OHe⁹⁺ at a bond length of 0.1: from a local energy fitted at a few configurations to a proof

An electron moves around two fixed nuclei on the z axis: A, of charge 8, at z = −0.05, and B, of charge 2, at z = 0.05. Its distances are a from A and b from B. E is the ground-state energy. In atomic units, without the constant Coulomb energy between A and B,
  H = −∇²/2 + V, with V = −8/a − 2/b.
A large variational calculation gives E ≈ −45.7273 (computed), and the continuum starts at 0. The task is to prove a lower bound without a basis set.

The configurations are |a − b| ≤ 0.1 ≤ a + b. Let c = (a² + b² − 0.01)/(2ab), the cosine of the angle between the directions to A and B. The lowest state is unique and has no nodes, so it is a function of a and b. With Δ = ∇²,
  |∇a|² = 1, |∇b|² = 1, ∇a·∇b = c, Δa = 2/a, Δb = 2/b.

The local energy of φ = exp(−S) is
  W = Hφ/φ = V + ΔS/2 − |∇S|²/2.
For any state ψ of this form, integration by parts gives ⟨ψ|H − W|ψ⟩ = ∫|∇ψ − ψ∇φ/φ|²/2 ≥ 0, so E ≥ inf W (Barta's inequality). Here S must be finite inside the region. It may have cusps, but no kink across a surface, which would add a delta function to W. It is easy to choose the coefficients that maximize the lowest W on a sample of configurations, but that proves nothing, since the optimum tends to push W down wherever it is not sampled. So minimize W numerically to find a counterexample, a simple configuration where W is lower, add it to the sample, and optimize again. The coefficients are rounded one at a time, optimizing the rest again. Rounding can lower W a little. The final bound is a round number just below inf W, and its gap to E comes from the printed numbers. Where W can diverge, the constraint is that its leading coefficient is not negative. Limits are for ε → 0⁺.

Take S = αa + βb + γ(a − b)⁶ + δ/(a² + b²), for which
  W = (α − 8)/a + 6γ(a − b)⁵/a + (β − 2)/b − 6γ(a − b)⁵/b + 30γ(a − b)⁴ − 30γc(a − b)⁴ − 6δ/(a² + b²)² + 4δa²/(a² + b²)³ + 4δb²/(a² + b²)³ + 8δabc/(a² + b²)³ − (α + 6γ(a − b)⁵ − 2δa/(a² + b²)²)²/2 − (β − 6γ(a − b)⁵ − 2δb/(a² + b²)²)²/2 − c(α + 6γ(a − b)⁵ − 2δa/(a² + b²)²)(β − 6γ(a − b)⁵ − 2δb/(a² + b²)²).
The last two terms of S were picked by scanning about 40 simple ones, with constants sized from the variational wave function. That scan already optimized S over all configurations, and proved E ≥ −47.9 with
  S = 7.84a + 1.8b − 6000(a − b)⁶ + 0.00009/(a² + b²).
Here the coefficients are found again from a sample, and the known optimum's gap to E sets how finely to round, and when to stop.

Begin with a sample of typical configurations, drawn at random from the variational wave function and moved to the nearest points of a coarse grid:
  a = 0.125, b = 0.175 (on the side of A): W ≈ −75.4 + 8α + 5.71β + 0.0000279γ + 531δ − (0.707α + 0.586β − 0.000000227γ − 179δ)² − (0.396β + 0.000000742γ − 64.8δ)²
  a = 0.075, b = 0.125 (on the side of A): W ≈ −122.7 + 13.33α + 8β + 0.000065γ + 260.5δ − (0.7071α + 0.4243β − 0.0000005303γ − 469.8δ)² − (0.5657β + 0.000001061γ − 313.2δ)²
  a = 0.275, b = 0.225 (on the side of B): W ≈ −38 + 3.64α + 4.44β + 0.00000985γ + 106δ − (0.707α + 0.664β + 0.0000000804γ − 43.2δ)² − (0.242β − 0.000000455γ − 6.84δ)²
  a = 0.15, b = 0.05 (on the axis, on the side of B): W ≈ −93.3 + 6.67α + 20β − 0.0008γ + 640δ − (0.707α + 0.707β − 453δ)²
  a = 0.125, b = 0.075 (on the side of B): W ≈ −90.67 + 8α + 13.33β + 0.000065γ + 260.5δ − (0.7071α + 0.4243β + 0.0000005303γ − 532.4δ)² − (0.5657β − 0.000001061γ − 187.9δ)²

Round 1. The best coefficients for the sample are about δ = 0.014, γ = 92000, β = 5.3 and α = 3.48, and the lowest W in it is then −29.7. That is above the computed E, so W must be lower somewhere else.
A counterexample is a = ε, b = 0.1 + ε (at A), where
  εW → α − 3γ/50000 − 8.
With these coefficients that is −10, so W → −∞. Add it to the sample.

Round 2. The best coefficients for the sample are about δ = 0.013, γ = −34000, β = 2.3 and α = 5.97, and the lowest W in it is then −32.2. That is above the computed E, so W must be lower somewhere else.
A counterexample is a = 0.05, b = 0.05 (between A and B, in the midplane), where
  W = −α²/2 + αβ − β²/2 + 20α + 20β − 240000δ − 200.
With these coefficients that is −3160. Add it to the sample.

Round 3. The best coefficients for the sample are about δ = 0.000056, γ = −8000, β = 1.64 and α = 7.64, and the lowest W in it is then −45.9.
A counterexample is a = 0.005, b = 0.095 (between A and B, on the side of A), where
  W ≈ −1621.05 + 200α + 10.5263β − 0.00277634γ − 29546δ − (0.707107α − 0.707107β − 0.0000501047γ + 1554.03δ)².
With these coefficients that is −77.6. Add it to the sample.

Round 4. The best coefficients for the sample are about δ = 0.000064, γ = −8800, β = 1.62 and α = 7.8, and the lowest W in it is then −46.1.
A counterexample is a = 0.095, b = 0.005 (between A and B, on the side of B), where
  W ≈ −484.21 + 10.526α + 200β − 0.0027763γ − 29546δ − (0.70711α − 0.70711β + 0.000050105γ − 1554δ)².
With these coefficients that is −70.2. Add it to the sample.

Round 5. The best coefficients for the sample are about δ = 0.000063, γ = −15000, β = 1.65 and α = 7.73, and the lowest W in it is then −46.2.
A counterexample is a = 0.01, b = 0.09 (between A and B, on the side of A), where
  W ≈ −822.2 + 100α + 11.11β + 0.00071γ − 42800δ − (0.7071α − 0.7071β − 0.0000278γ + 1683δ)².
With these coefficients that is −67.5. Add it to the sample.

Round 6. The best coefficients for the sample are about δ = −0.000047, γ = −6900, β = 1.76 and α = 7.78, and the lowest W in it is then −46.6.
A counterexample is a = 0.02, b = 0.11 (on the side of A), where
  W ≈ −418.2 + 50α + 9.091β − 0.0005994γ − 7680δ − (0.7071α + 0.4018β − 0.00001082γ − 746.7δ)² − (0.5819β + 0.00002062γ − 819.3δ)².
With these coefficients that is −49.5. Add it to the sample.

Round 7. The best coefficients for the sample are about δ = −0.00005, γ = −9800, β = 1.71 and α = 7.82, and the lowest W in it is then −46.7.
A counterexample is a = 0.09, b = 0.01 (between A and B, on the side of B), where
  W ≈ −288.9 + 11.11α + 100β + 0.00071γ − 42800δ − (0.7071α − 0.7071β + 0.0000278γ − 1683δ)².
With these coefficients that is −52.9. Add it to the sample.

Round 8. The best coefficients for the sample are about δ = −0.000066, γ = −10000, β = 1.77 and α = 7.81, and the lowest W in it is then −46.9.
A counterexample is a = 0.03, b = 0.11 (on the side of A), where
  W ≈ −284.8 + 33.33α + 9.091β + 0.0001936γ − 6372δ − (0.7071α + 0.3214β − 0.000007583γ − 669.5δ)² − (0.6298β + 0.00001238γ − 819.9δ)².
With these coefficients that is −49.6. Add it to the sample.

Round 9. The best coefficients for the sample are about δ = 0.000088, γ = −5500, β = 1.79 and α = 7.843, and the lowest W in it is then −47.0.
A counterexample is a = 0.1, b = 0.013 (on the side of B), where
  W ≈ −233.85 + 10α + 76.923β − 0.00039437γ − 18698δ − (0.70711α + 0.045962β + 0.000019772γ − 1379.2δ)² − (0.70561β − 0.000021101γ − 177.41δ)².
With these coefficients that is −48.2. Add it to the sample.

Round 10. The best coefficients for the sample are about δ = 0.00009, γ = −5700, β = 1.81 and α = 7.84, and the lowest W in it is then −47.1.
A counterexample is a = 0.19, b = 0.1 (on the side of B), where
  W ≈ −62.1 + 5.26α + 10β − 0.0000694γ + 533δ − (0.707α + 0.672β + 0.00000125γ − 190δ)² − (0.221β − 0.00000782γ − 20.8δ)².
With these coefficients that is −47.9. Add it to the sample.

Round 11. The best coefficients for the sample are about δ = 0.000074, γ = −13000, β = 1.82 and α = 7.9, and the lowest W in it is then −47.6.
A counterexample is a = 0.18, b = 0.1 (on the side of B), where
  W ≈ −64.44 + 5.556α + 10β + 0.0000355γ + 587.7δ − (0.7071α + 0.6364β + 0.00000139γ − 212.4δ)² − (0.3082β − 0.00000606γ − 34.29δ)².
With these coefficients that is −48.2. Add it to the sample.

Round 12. The best coefficients for the sample are about δ = 0.000076, γ = −7000, β = 1.94 and α = 7.82, and the lowest W in it is then −47.6.
A counterexample is a = 0.11, b = 0.2 (on the side of A), where
  W ≈ −82.7 + 9.09α + 5β − 0.0000599γ + 454δ − (0.707α + 0.677β − 0.00000108γ − 157δ)² − (0.206β + 0.00000728γ − 30.3δ)².
With these coefficients that is −48.4. Add it to the sample.

Round 13. The best coefficients for the sample are about δ = 0.000095, γ = −6900, β = 1.81 and α = 7.85, and the lowest W in it is then −47.8.
No configuration is much lower now. With S = 7.85a + 1.81b − 6900(a − b)⁶ + 0.000095/(a² + b²), the inequality W ≥ −47.9, with its denominators cleared, was verified rigorously for all configurations by Bernstein subdivision. That proves E ≥ −47.9, which leaves a gap of 2.2 to the computed E. This bound is the same as the one that the scan had already proved. Without rounding, the lowest W in the sample could reach −47.8 (computed). So no coefficients can give more than about that, and the rest of the gap needs more terms.